A one-dimensional cluster A₂BC with contact forces

The real line holds two bosons A of mass 5, one particle B of mass 2 and a fixed centre C. H = Σpᵢ²/2mᵢ + Σgᵢⱼδ(xᵢ − xⱼ) over six pairs (ħ = 1), where g(AA) = −3, g(AB) = −1, g(AC) = −2 and g(BC) = −1. Is A₂BC stable, and where is the bottom E of its spectrum?

Decimal bounds, including those on the margin of stability, are rounded outwards (lower ones down, upper ones up). Percentages come from the printed bounds.

A pair of reduced mass μ has the cusp exp(−κ|x|), with κ = −μg: κ(AA) = 3 × 5/2 = 15/2, κ(AB) = 1 × 10/7 = 10/7, κ(AC) = 2 × 5 = 10 and κ(BC) = 1 × 2 = 2. So A₂ is bound at −½ × 15/2 × 3 = −45/4, AB is bound at −½ × 10/7 × 1 = −5/7, AC is bound at −½ × 10 × 2 = −10 and BC is bound at −½ × 2 × 1 = −1.

Share each particle's kinetic energy equally among its attractive pairs (three for A, three for B), which then have reduced masses μ(AA) = 15/2, μ(AB) = 30/7, μ(AC) = 15 and μ(BC) = 6. That gives E ≥ −Σμg²/2 = −2829/28 ≥ −101.0358.

Barta: E is at least the least Hψ/ψ of any positive ψ. The product ψ of the six cusps cancels every δ, and decays in each gap at the rate a = Σκ of the pairs spanning it. With vᵢ = −∂ᵢ ln ψ/mᵢ, the six orderings up to reflection have
ordering | a | v | Hψ/ψ = −Σ½mv² | probability, rounded to sum to 1
AABC | 265/14, 160/7, 22 | −53/14, −11/14, 3/7, 0 | −14045/392 − 605/392 − 9/49 = −7361/196 | 0.0585
AACB | 265/14, 160/7, 34/7 | −53/14, −11/14, 0, 17/7 | −14045/392 − 605/392 − 289/49 = −8481/196 | 0.2650
ABAC | 265/14, 293/14, 22 | −53/14, −1, −3/14, 0 | −14045/392 − 1 − 45/392 = −7241/196 | 0.0639
ABCA | 265/14, 293/14, 265/14 | −53/14, −1, 0, 53/14 | −14045/392 − 1 − 14045/392 = −14241/196 | 0.0742
ACAB | 265/14, 293/14, 34/7 | −53/14, 0, 45/14, 17/7 | −14045/392 − 10125/392 − 289/49 = −13241/196 | 0.2894
BAAC | 34/7, 293/14, 22 | −17/7, −45/14, −3/14, 0 | −289/49 − 10125/392 − 45/392 = −6241/196 | 0.2490
The least value, in ABCA, proves E ≥ −14241/196 ≥ −72.6582. The probabilities go as 1/Πa, and averaging with their unrounded values gives E ≤ −48.8966.

The v need not be a gradient. Squaring ∂ᵢ + mᵢvᵢ proves E ≥ −max Σ½mv² whenever the separation speeds of two neighbours, before and after their exchange, add up to at least −2g: 6 for AA, 2 for AB, 4 for AC and 2 for BC. The centre C keeps v = 0. The optimum rounds to this, with v reversed and negated in mirror images.
ordering | v | Σ½mv²
AABC | −4.31, −1.31, 0.32, 0 | 50.8329
AACB | −4.11, −1.11, 0, 2.32 | 50.6929
ABAC | −4.27, −1.46, −1.09, 0 | 50.6841
ABCA | −3.37, −1, 0, 2.91 | 50.5625
ACAB | −3.06, 0, 2.89, 2.52 | 50.63965
BAAC | −3.13, −3.94, −0.94, 0 | 50.8149
In ACAB, for instance, AC has 3.06 + 0.94 = 4 with CAAB, CA has 2.89 + 1.11 = 4 with AACB and AB has −0.37 + 2.37 = 2 with ACBA. Hence E ≥ −50.8329.

For an upper bound, let the rate in a gap depend freely on the two groups that it separates: a = 18.2 for A–ABC, 5 for B–A₂C, 25.3 for C–A₂B, 24.5 for A₂–BC and 21.1 for AB–AC.
ordering | probability | v | Σ½mv² | contacts Σga
AABC | 0.0528 | −3.64, −1.26, −0.4, 0 | 37.25 | −54.6 − 24.5 − 25.3 = −104.4
AACB | 0.2672 | −3.64, −1.26, 0, 2.5 | 43.34 | −54.6 − 49 − 5 = −108.6
ABAC | 0.0613 | −3.64, −1.45, −0.84, 0 | 36.99 | −18.2 − 21.1 − 50.6 = −89.9
ABCA | 0.0852 | −3.64, −1.45, 0, 3.64 | 68.35 | −18.2 − 21.1 − 36.4 = −75.7
ACAB | 0.3103 | −3.64, 0, 3.22, 2.5 | 65.30 | −36.4 − 42.2 − 5 = −83.6
BAAC | 0.2232 | −2.5, −3.22, −0.84, 0 | 33.94 | −5 − 63.3 − 50.6 = −118.9
The unrounded entries give E ≤ −49.4954, and sums of 3, 8 and 24 such functions, with identical particles told apart and then symmetrized, give −49.6710, −49.9484 and −50.0642 (0.80 s).

Against E ≤ −50.0642, relative gaps are 102% for shared kinetic energy, 45% for Barta and 1.2% for the unrounded v, whose bound is −50.6877 (7 ms). Uncertified, the optimum's multipliers (and the trial state) give probability 0.355 (0.330) to ACAB, 0.265 (0.267) to AACB and 0.178 (0.203) to BAAC, the trial state's three likeliest orderings, while ⟨δ⟩ is 11.01 (10.77) for AA, 4.16 (4.07) for AB, 13.89 (13.80) for AC and 4.46 (4.47) for BC.

The same bound on the fragments gives thresholds of at least −43.6467 for B + A₂C, at least −14.0260 for C + A₂B, at least −13.3469 for A + ABC, −49/4 for A₂ + BC and −75/7 for AB + AC. So A₂BC is stable, by at least 6.4175, or about 13% of |E|.